Using the spin of an open shell in a 2-RDM bound: 7 electrons in 6 orbitals of the radical [CH2][SiH2]Cl with its C–Si bond stretched to 2.40 Å

The radical CH₄ClSi (SMILES [CH2][SiH2]Cl), with its C–Si bond stretched from 1.84 to 2.40 Å. Bond lengths in Å: Si–H6 1.47. We keep 7 electrons in 6 atom-centred combinations of ROHF/def2-SVP orbitals of the doublet, and freeze the other 34. They are 1 = sp(C→Si), 2 = sp(Si→C), 3 = sp(Si→H6), 4 = s(H6), 5 = p(Cl), 6 = pz(C).

H = Σ h_pq E_pq + ½ Σ (pq|rs)(E_pq E_rs − δ_qr E_ps), where E_pq = a_p†a_q + b_p†b_q, and a and b annihilate up and down electrons. Our bounds are for this finite model, defined by these rounded integrals, with h_pq = h_qp, (pq|rs) = (qp|rs) = (rs|pq) and all others zero. Repulsion integrals under 3 were replaced by their mean field. All energies are in millihartree.
h11 = −2117, h22 = −1994, h33 = −1948, h44 = −1922, h55 = −1905, h66 = −1799, h12 = −180, h13 = 5, h14 = −5, h15 = −2, h16 = 10, h23 = −134, h24 = 8, h25 = −3, h26 = 8, h34 = −313, h35 = 56, h36 = 30, h45 = −18, h46 = −13, h56 = 4
(11|11) = 676, (11|22) = 329, (11|33) = 232, (11|44) = 185, (11|55) = 165, (11|66) = 517, (22|22) = 452, (22|33) = 367, (22|44) = 270, (22|55) = 230, (22|66) = 261, (33|33) = 483, (33|44) = 401, (33|55) = 235, (33|66) = 196, (44|44) = 775, (44|55) = 188, (44|66) = 162, (55|55) = 525, (55|66) = 144, (66|66) = 538
(12|12) = 11, (16|16) = 51, (23|23) = 38, (24|24) = 5, (26|26) = 4, (34|34) = 16, (35|35) = 3
(11|12) = 10, (11|13) = −9, (11|23) = 18, (11|24) = 6, (11|34) = −6, (11|36) = −3, (11|46) = −4, (22|12) = 19, (22|13) = −3, (22|23) = 26, (22|24) = 6, (22|34) = −4, (22|45) = 3, (22|46) = 3, (33|12) = −5, (33|16) = −3, (33|23) = 20, (33|24) = −6, (33|26) = −4, (33|34) = 27, (33|35) = 7, (33|36) = 10, (44|12) = −6, (44|14) = −3, (44|16) = −5, (44|23) = 12, (44|24) = −23, (44|26) = −6, (44|34) = 23, (44|35) = 8, (44|36) = 9, (44|45) = −6, (44|46) = −6, (55|12) = −9, (55|23) = −5, (55|34) = −7, (55|45) = −5, (66|13) = −8, (66|16) = −3, (66|23) = 14, (66|24) = 5, (66|34) = −5, (66|46) = −6
(12|23) = 4, (12|36) = −3, (13|23) = −5, (16|23) = −8, (16|24) = 3, (16|26) = 6, (23|24) = −4, (23|26) = −5, (24|34) = −3

How cheaply can we narrow the window on the energy E of the lowest doublet, and how much comes from its spin alone? The variational 2-RDM (two-electron reduced density matrix) lower bound, or bootstrap, is a semidefinite program. Its unknowns are the one- and two-body moments (expectation values), and it minimizes ⟨H⟩ under conditions that the true state meets. The moments that it finds, the minimizer, need not be those of any state. They can be taken real, and averaged over spin rotations. For an open shell, averaging over rotations makes the program smaller but the bound weaker. We start with the sum rules ⟨N⟩ = 7, ⟨E_pq N⟩ = 7⟨E_pq⟩ and ⟨S²⟩ = ¾, and with ⟨O†O⟩ ≥ 0 for every O that removes two electrons (the P condition), adds two (Q) or moves one (G). Our plan from the start is to take the state with Sz = S in place of the average over rotations. In the first step we compare that with some cheap conditions, and then we set a target for the gap. At each later step we try further conditions, going on to larger ones, up to a limit, if none gains much. We shortlist them by their results, and from that list keep the cheapest that meets the target, or else the cheapest that gains at least nine tenths as much as the best.

For orbital 1, say, α1 = a1†a1, β1 = b1†b1, α1′ = 1 − α1, n1 = E11, q1 = n1 − 1, S1 is its spin, and s1 projects on single occupation. A configuration lists the number of electrons in each orbital. The upper bound comes from a trial state, here the lowest doublet eigenvector, at −9105.388. Its main configurations, with their weights rounded down, are 111121 34.7%, 110221 15.8%, 201121 15.3%, 112021 9.2%, 200221 6.6%, 021121 5.7%. Numbers are computed in floating point unless they are called proved. Proved bounds are rounded outwards. Unproved energies and gains can be off by 1 in their last digit, as we round them so that they add up. Working uses the printed numbers, an expectation value given without working uses the unrounded moments, and a 0 may be a small number rounded.

Step 1. P, Q and G give −9109.174, which leaves a gap of 3.786. We show a few of the moments, rounded, in units of 10⁻⁴. We mostly pick ones that differ a lot from the trial state's, or that a test below depends on.
moment | meaning | trial state | minimizer
S1·S2 | spin correlation of sp(C→Si) and sp(Si→C) | −4537 | −4644
S1·S4 | spin correlation of sp(C→Si) and s(H6) | 0 | 51
S1·S6 | spin correlation of sp(C→Si) and pz(C) | 562 | 728
S2·S3 | spin correlation of sp(Si→C) and sp(Si→H6) | 30 | 86
S2·S6 | spin correlation of sp(Si→C) and pz(C) | −630 | −727
E63 | an electron from sp(Si→H6) to pz(C) | −696 | −823
E64 | an electron from s(H6) to pz(C) | 445 | 490
Against the trial state, the minimizer changes the terms of H that move no electrons by −5.66. Among the others, it saves most on moving an electron from sp(Si→H6) to pz(C) (−1.05), then an electron from s(H6) to pz(C) (−0.41), then a pair from sp(Si→C) to sp(Si→H6) (−0.36).

In this step we search separately for inequalities that involve the total spin, and reserve up to two numbered tests for them, even if other kinds of test promise more. To find the other numbered tests, we scan thousands of simple inequalities and equations at the minimizer, and pick a few that it breaks, favouring short ones with a large estimated gain. For contrast, we sometimes add one that it meets.

(1) While pz(C) holds one electron, the other orbitals have spin 0 or 1, to make ½ in all. Then S6·S = ½(S² + S6² − (S − S6)²) is ¾ or −¼. So S6·S ≤ ¾ s6.
⟨S6·S⟩ = ⟨¾ s6 + S1·S6 + S2·S6 + S3·S6 + S4·S6 + S5·S6⟩ = ¾(9899) + 728 + (−727) + (−31) + 16 + 3 ≈ 7413
⟨¾ s6 − S6·S⟩ = ¾(9899) − 7413 = 11.25, so it holds. The trial state gives 79.

Erdahl's T2 condition is ⟨O†O + OO†⟩ ≥ 0 for any sum O of products of a creator followed by two annihilators. The three-body terms cancel.
(2) This tests the amplitude for moving an electron from sp(C→Si) to sp(Si→H6) with the T2 operators u = a6†a1a2, v = b6†a1b2 and w = a6†a2a3, writing (u,v) for ⟨u†v + vu†⟩.
(u,u) = ⟨α1α2α6′ + α1′α2′α6⟩ = ⟨¼ + ¼ q1q2 − ¼ q1q6 − ¼ q2q6 + ⅓ S1·S2 − ⅓ S1·S6 − ⅓ S2·S6⟩ = 2500 + ¼(−3700) − ¼(−97) − ¼(96) + ⅓(−4644) − ⅓(728) − ⅓(−727) ≈ 26.9
(v,v) = ⟨α1β2β6′ + α1′β2′β6⟩ = ⟨¼ + ¼ q1q2 − ¼ q1q6 − ¼ q2q6 − ⅓ S1·S2 + ⅓ S1·S6 − ⅓ S2·S6⟩ = 2500 + ¼(−3700) − ¼(−97) − ¼(96) − ⅓(−4644) + ⅓(728) − ⅓(−727) ≈ 3608
(w,w) = ⟨α2α3α6′ + α2′α3′α6⟩ = ⟨¼ + ¼ q2q3 − ¼ q2q6 − ¼ q3q6 + ⅓ S2·S3 − ⅓ S2·S6 − ⅓ S3·S6⟩ = 2500 + ¼(−81) − ¼(96) − ¼(−58) + ⅓(86) − ⅓(−727) − ⅓(−31) ≈ 2752
(u,v) = ⟨a2†b6†b2a6⟩ = ⟨−⅔ S2·S6⟩ = −⅔(−727) ≈ 485
(u,w) = ⟨−a3†a1α2 + a3†a1α6⟩ = ⟨−⅙ E31q2 + ⅙ E31q6 + ⅙ E21E32 − ⅙ E61E36⟩ = −⅙(−498) + ⅙(−9) + ⅙(661) − ⅙(−94) ≈ 207
(v,w) = 0
For O = 15u − 2v − w, (O,O) = 225(26.9) + 4(3608) + 2752 − 60(485) − 30(207) + 4(0) = −12073.5, which is impossible. The trial state gives 1540.

(3) W = 5 S1·S2 − 3 S1·S6 vanishes unless sp(C→Si) has an unpaired electron. If only orbital 2 has one too, W ≥ −15/4, and if only 6 has, W ≥ −¾. If both have, W is ½ in the quartet and −4 or 3 in the doublets. So W ≥ −4 s1.
⟨4 s1 + 5 S1·S2 − 3 S1·S6⟩ = 4(6281) + 5(−4644) − 3(728) = −280, which is impossible. The trial state gives 533. Mixing in 280/813 ≈ 34% of the trial state would repair it, so alone it can close at most that much of the gap.

T1 is like T2, but for products of three annihilators. T2′ extends T2 by letting each of its two squares add its own single annihilators, on any of the same orbitals, to O. Braces limit O to some orbitals. Three sets in braces give the orbitals for each of O's three factors. Doublet or quartet limits O to that spin. We can ask that a few orbitals have a positive reduced density matrix, with only the electron numbers and spins that the other orbitals can complete. Its higher moments are new unknowns, shared with any other condition on those orbitals.
A condition's cost is its number of Lagrange multipliers: one for an equation or inequality, and r(r + 1)/2 for each spin block with r rows, which makes 2034 for P, Q and G. Its least eigenvalue is that of its matrix at the current minimizer, in the moments' units, with a row for each distinct product of operators. Its gain is the rise in the bound when we add it and solve again. A density matrix has a row for each allowed state. Higher moments are chosen to make the least eigenvalue as large as possible, even where kept conditions share them.
Instead of averaging over rotations, we can take the member |ψ⟩ of the multiplet with Sz = S. Its up and down moments are then separate unknowns, the sum rules say that N↑ − 4, N↓ − 3 and S₊ = Σ a_p†b_p annihilate it, and each block has one change in Sz instead of one spin.
To search for good orbitals for a type of condition, we estimate the gains of many choices, solve with up to three of the most promising, and list the best. Other candidates may just take the orbitals of a numbered test. In all we solve with 15 conditions, and list 9.
condition | cost | least eigenvalue | gain
(3) alone | 1 | – | 0.146
(1) for every choice of orbitals | 6 | – | 0.000
(2) with any coefficients | 6 | −53 | 1.013
T2 on {6}†{2}{1,3} | 13 | −99 | 1.059
density matrix of {1,2,6} | 104 | −10 | 1.631
T2′ on {1,2}†{6}{1,2,6} | 146 | −125 | 1.261
quartet T2 on {1,2,3,6} | 300 | −49 | 0.758
T1 on {1,3}{1,4,6}{1,2,3,6} | 423 | −105 | 2.244
P, Q and G for Sz = S | 5772 | – | 3.028
Taking Sz = S gains most in this table, but we put a low cap on the others' cost. Adding all of T1 instead would gain 3.428 at a cost of 2695. As planned, we take Sz = S from now on, and the gap falls to 0.758. We set a target of 0.07.

Step 2. The unit is now 10⁻⁵.
moment | meaning | trial state | minimizer
q1q6 | excess electrons in sp(C→Si) times excess electrons in pz(C) | −317 | −407
α1 − β1 | spin density of sp(C→Si) | 8588 | 8771
α6 − β6 | spin density of pz(C) | 98193 | 98008
S1·S4 | spin correlation of sp(C→Si) and s(H6) | 2 | 606
E63 | an electron from sp(Si→H6) to pz(C) | −6963 | −7288

(4) In a doublet, the spins of sp(C→Si) and sp(Si→C) are correlated equally along every axis, since 3 S1z S2z − S1·S2 has spin 2, which can't couple ½ to ½.
⟨3 S1z S2z − S1·S2⟩ = ⟨½ α1α2 − ½ β1α2 − ½ α1β2 + a1†b2†b1a2 + ½ β1β2⟩ = ½(749) − ½(26669) − ½(34778) + 30259 + ½(142) = −19, which is impossible.

(5) This tests the amplitude for moving an electron from sp(Si→H6) to pz(C) with the T1 operators u = b1a6b6 and v = b1a3b6.
(u,u) = ⟨β1α6β6 + β1′α6′β6′⟩ = ⟨1 − β1 − α6 − β6 + β1α6 + β1β6 + α6β6⟩ = 171
(v,v) = ⟨β1α3β6 + β1′α3′β6′⟩ = ⟨1 − β1 − α3 − β6 + β1α3 + β1β6 + α3β6⟩ = 25372
(u,v) = ⟨−a6†a3 + a6†a3β1 + a6†a3β6⟩ = 2204
For O = 12u − v, (O,O) = 144(171) + 25372 − 24(2204) = −2900, which is impossible. The trial state gives 1373.

Spin-resolved P, Q and G count only the part of O|ψ⟩ whose spin equals its Sz = M ≥ 0. With O′ = [S₊, O] and O″ = [S₊, O′], its squared norm is ⟨O†O⟩ − ⟨O′†O′⟩/(2M + 2) + ⟨O″†O″⟩/(2(2M + 2)(2M + 3)). The quadrupole sum rules say that all two-body operators of spin 2 have zero expectation in a doublet.
We solve with 23 conditions, and list 12. From a long list like this one we also drop some at random, but never the best of all.
condition | cost | least eigenvalue | gain
T1 on {1,3,6} | 92 | −22 | 0.015
quadrupole sum rules | 120 | – | 0.084
(5) for every choice of orbitals | 120 | – | 0.008
T2′ on {1,2} | 216 | 59 | 0.000
density matrix of {2,3,4} | 218 | – | 0.101
T2′ on {1,2}†{3,6}{3,6} | 348 | −42 | 0.022
T1 on {1,2,3,6} | 620 | −70 | 0.192
spin-resolved P | 786 | −26 | 0.014
spin-resolved Q | 786 | −19 | 0.013
T1 on {1,6}{2,6}{1,3,4,6} | 812 | −79 | 0.184
T2′ on {1,2}†{3,6}{4,6} | 972 | −47 | 0.030
spin-resolved G | 3294 | −117 | 0.100
We keep T1 on {1,2,3,6}, and the gap falls to 0.566.

Step 3. The unit is now 10⁻⁴.
moment | meaning | trial state | minimizer
α1 − β1 | spin density of sp(C→Si) | 859 | 867
α6 − β6 | spin density of pz(C) | 9819 | 9810
S1·S4 | spin correlation of sp(C→Si) and s(H6) | 0 | 51
S2·S3 | spin correlation of sp(Si→C) and sp(Si→H6) | 30 | 88
E32² | a pair from sp(Si→C) to sp(Si→H6) | 7 | −49

We solve with 13 conditions, and list 9.
condition | cost | least eigenvalue | gain
quadrupole sum rules | 120 | – | 0.056
T2′ on {1,2} | 216 | 5.7 | 0.000
density matrix of {2,3,4} | 218 | – | 0.108
T1 on {1,2,3,4} | 620 | −8.6 | 0.131
spin-resolved P | 786 | −1.6 | 0.007
spin-resolved Q | 786 | −0.97 | 0.007
T1 on {1,6}{2,6}{1,3,4,6} | 812 | −2.8 | 0.021
T2 on {2,3,4}†{1}{1,2,3,4} | 1020 | −2.2 | 0.013
spin-resolved G | 3294 | −10 | 0.061
The last addition has cut the gain of T1 on {1,6}{2,6}{1,3,4,6} from 0.184 to 0.021. We keep T1 on {1,2,3,4}, and the gap falls to 0.435.

Step 4. The unit is now 10⁻⁵.
moment | meaning | trial state | minimizer
α4 − β4 | spin density of s(H6) | 699 | 833
α6 − β6 | spin density of pz(C) | 98193 | 98080
S1·S4 | spin correlation of sp(C→Si) and s(H6) | 2 | 257
S2·S3 | spin correlation of sp(Si→C) and sp(Si→H6) | 300 | 617
E63 | an electron from sp(Si→H6) to pz(C) | −6963 | −7193
Against the trial state, the minimizer changes the terms of H that move no electrons by −0.43. Among the others, it saves most on moving an electron from sp(Si→H6) to pz(C) (−0.24), then an electron from p(Cl) to sp(Si→H6) (−0.14), then a pair from sp(Si→C) to sp(Si→H6) (−0.10).

(6) In a doublet, the spins of sp(Si→H6) and s(H6) are correlated equally along every axis, since S3·S4 − 3 S3z S4z has spin 2, which can't couple ½ to ½.
⟨S3·S4 − 3 S3z S4z⟩ = ⟨−½ α3α4 + ½ β3α4 + ½ α3β4 − a3†b4†b3a4 − ½ β3β4⟩ = −½(2092) + ½(29941) + ½(29396) − 27902 − ½(1456) = −7.5, which is impossible.

We solve with 23 conditions, and list 12.
condition | cost | least eigenvalue | gain
T1 on {1,2,3} | 92 | 6.2 | 0.000
quadrupole sum rules | 120 | – | 0.053
T2′ on {1,2} | 216 | 57 | 0.000
density matrix of {2,3,4} | 218 | – | 0.056
spin-resolved Q | 786 | −12 | 0.006
spin-resolved P | 786 | −19 | 0.006
density matrices of {1,2,3}, {1,3,4}, {2,3,4} and {2,4,6} | 872 | – | 0.104
T2′ on {2,3,4} | 1896 | −28 | 0.030
T1 on {1,2,3,4,5} | 2660 | −72 | 0.173
spin-resolved G | 3294 | −98 | 0.046
T2′ on {1,2,3,4,6}†{1,2,6}{1,2,6} | 5210 | −28 | 0.042
T2 on {3,4}†{1,2,3,4,6}{1,2,3,4,6} | 5390 | −53 | 0.035
We keep T1 on {1,2,3,4,5}, and the gap falls to 0.262.

Step 5.
moment | meaning | trial state | minimizer
α3 − β3 | spin density of sp(Si→H6) | −104 | −229
α4 − β4 | spin density of s(H6) | 699 | 845
S1·S4 | spin correlation of sp(C→Si) and s(H6) | 2 | 101
S2·S3 | spin correlation of sp(Si→C) and sp(Si→H6) | 300 | 434
E63 | an electron from sp(Si→H6) to pz(C) | −6963 | −7234

(7) In a doublet, the spins of sp(C→Si) and sp(Si→C) are correlated equally along every axis, since S1·S2 − 3 S1z S2z has spin 2, which can't couple ½ to ½.
⟨S1·S2 − 3 S1z S2z⟩ = ⟨−½ α1α2 + ½ β1α2 + ½ α1β2 − a1†b2†b1a2 − ½ β1β2⟩ = −½(762.5) + ½(26695.5) + ½(34712.3) − 30247.2 − ½(156) = −2.55, which is impossible.

We solve with 12 conditions, and list 10.
condition | cost | least eigenvalue | gain
quadrupole sum rules | 120 | – | 0.040
density matrix of {2,3,4} | 218 | – | 0.009
spin-resolved P | 786 | −10 | 0.003
spin-resolved Q | 786 | −5.4 | 0.007
T2 on {2,3,4,5}†{6}{2,3,4,6} | 1796 | −16 | 0.003
T2′ on {2,3,4} | 1896 | −2.6 | 0.000
spin-resolved G | 3294 | −63 | 0.032
all of T1 | 8610 | −58 | 0.206
T2′ on {1,2,3,6} | 9912 | −18 | 0.068
T2′ on {1,2,3,5,6}†{1,2,3}{1,3,6} | 13140 | −16 | 0.068
We keep all of T1, and the gap falls to 0.056.

That meets the target. All three spin-resolved conditions and the quadrupole sum rules, in place of our additions, would leave 0.583. Leaving out each addition in turn would lose 0.000, 0.000, 0.000 and 0.206. So T1 on {1,2,3,4,5}, the costliest that the target can spare, could now be dropped, which would save 2660 and leave a gap of 0.056. For comparison, P, Q and G for Sz = S would leave 0.001 with all of T2′ at a cost of 109632.

For the conditions that we kept, the Lagrange multipliers write H as a constant plus terms with nonnegative expectation values (a sum-of-squares certificate, too long to print). Rounding them and the trial state, checking in exact arithmetic and rounding the result outwards proves −9105.445 ≤ E ≤ −9105.388.
Evaluating the certificate in the trial state shows where the remaining gap is, rounded so as to add up: 0.008 in Q, 0.024 in G and 0.024 in all of T1. The other conditions have under 0.001 each.